5 to 38 fermions held together by gravity in two dimensions

N identical fermions move in the two-dimensional continuum at zero total momentum, with H = Σpᵢ²/2m + Σv(rᵢⱼ) over all pairs and v(r) = −1/r. Units are ħ = m = 1. They have two spin states. Bound the bottom E of the spectrum when these hold 4 + 1, 10 + 1 or 21 + 17 particles.

Bounds are rounded outwards (lower ones down, upper ones up), with each boson energy in the summary rounded up. Gaps come from the printed numbers.

Pairs. At zero total momentum H is the sum over pairs of ap² + v with a = 2/N (Hall–Post), so an even pair is above that operator's lowest even level, and an odd pair above its lowest odd one (0 if there is none). Even pairs outnumber odd ones by at most Σ(column − row) over the Young diagram whose columns are the spin populations.
Stars. H is also half the sum, over each choice of a central particle, of the others moving independently around it in ap² + v with a = 1/(N − 1) (Lévy-Leblond). They must fill its levels by Pauli's rule. Let Fₙ be the sum of the lowest n states; labels such as 1p count the levels within a partial wave. A spin state with n particles then contributes [(N − n)Fₙ + nFₙ₋₁]/2.
Upper bounds come from determinants of oscillator orbitals, the lowest being exp(−r²/2s), filled in the order x, y, xx, xy, …. With Q quanta, their internal kinetic energy is (Q + (N − 1))/2s, and their potential energy is a sum of Talmi integrals Iₖ, the means of v in the densities r²ᵏ exp(−r²/2s). As v is concave in r², any tangent α + λr² lies above it, and that solvable problem bounds E from the same side (envelope theory).

N = 4 + 1. At a = 2/5 the even and odd levels are −5/2 and −5/18. The diagram gives −5, so on average at least 7.5 of the 10 pairs are odd, and E ≥ 2.5 × (−5/2) + 7.5 × (−5/18) ≥ −8.34. At a = 1/4 the lowest states are at or above −4 (1s) and −4/9 (2s, 1p ×2), so E ≥ 0.5 F₄ + 2 F₃ + 2 F₁ = 0.5 × (−16/3) + 2 × (−44/9) + 2 × (−4) ≥ −20.45. The determinant has Q = 4 and ⟨H⟩ = 4/s + (19/8)I₀ + (15/2)I₁ − (17/8)I₂ + (9/4)I₃. At s = 1.12, I₀, I₁, … ≈ −1.184, −0.5921, −0.4441, −0.3701, so ⟨H⟩ ≈ 3.57 − 7.14 and E ≤ −3.57. The tangent at r = 3.2 has α ≈ −0.4688 and λ ≈ 0.01526, so E ≤ 10α + 8√(10λ) ≤ −1.56.

N = 10 + 1. At a = 2/11 the even and odd levels are −11/2 and −11/18. The diagram gives −44, so on average at least 49.5 of the 55 pairs are odd, and E ≥ 5.5 × (−11/2) + 49.5 × (−11/18) ≥ −60.5. At a = 1/10 the lowest states are at or above −10 (1s), −10/9 (2s, 1p ×2), −2/5 (3s, 2p ×2, 1d ×2) and −10/49 (4s), so E ≥ 0.5 F₁₀ + 5 F₉ + 5 F₁ = 0.5 × (−2284/147) + 5 × (−46/3) + 5 × (−10) ≥ −134.5. The determinant has Q = 20 and ⟨H⟩ = 15/s + 4I₀ + 48I₁ − 53I₂ + 86I₃ − 60I₄ + 30I₅. At s = 0.849, I₀, I₁, … ≈ −1.360, −0.6801, −0.5101, −0.4251, −0.3719, −0.3347, so ⟨H⟩ ≈ 17.7 − 35.3 and E ≤ −17.6. The tangent at r = 3.27 has α ≈ −0.4587 and λ ≈ 0.01430, so E ≤ 55α + 30√(22λ) ≤ −8.4.

N = 21 + 17. At a = 1/19 the even and odd levels are −19 and −19/9. The diagram gives −329, so at least 516 of the 703 pairs are odd, and E ≥ 187 × (−19) + 516 × (−19/9) ≥ −4643. At a = 1/37 the lowest states are at or above −37 (1s), −37/9 (2s, 1p ×2), −37/25 (3s, 2p ×2, 1d ×2), −37/49 (4s, 3p ×2, 2d ×2, 1f ×2) and −37/81 (5s, 4p ×2, 3d ×2), so E ≥ 8.5 F₂₁ + 10.5 F₂₀ + 10.5 F₁₇ + 8.5 F₁₆ = 8.5 × (−182299/2835) + 10.5 × (−181004/2835) + 10.5 × (−177119/2835) + 8.5 × (−6512/105) ≥ −2401. The determinant has Q = 120 and ⟨H⟩ ≈ 78.5/s − 378.798/√s. At s = 0.172, ⟨H⟩ ≈ 456.40 − 913.36 and E ≤ −456. The tangent at r = 1.9 has α ≈ −0.7895 and λ ≈ 0.07290, so E ≤ 703α + 157√(76λ) ≤ −185.

Summary. The first bound puts every pair in the even level. The gap is between the best lower bound and the upper one, relative to the size of the lower bound.
N | no Pauli rule | parity | stars | upper bound | gap
4 + 1 | −25.00 | −8.34 | −20.45 | −3.57 | 57% (parity)
10 + 1 | −302.5 | −60.5 | −134.5 | −17.6 | 71% (parity)
21 + 17 | −13357 | −4643 | −2401 | −456 | 81% (stars)
Subtracting the energy of a Gaussian state of as many bosons proves that antisymmetry costs at least −8.34 + 19.63 = 11.29 for N = 5, −60.5 + 237.5 = 177.0 for N = 11 and −2401 + 10490 = 8089 for N = 38.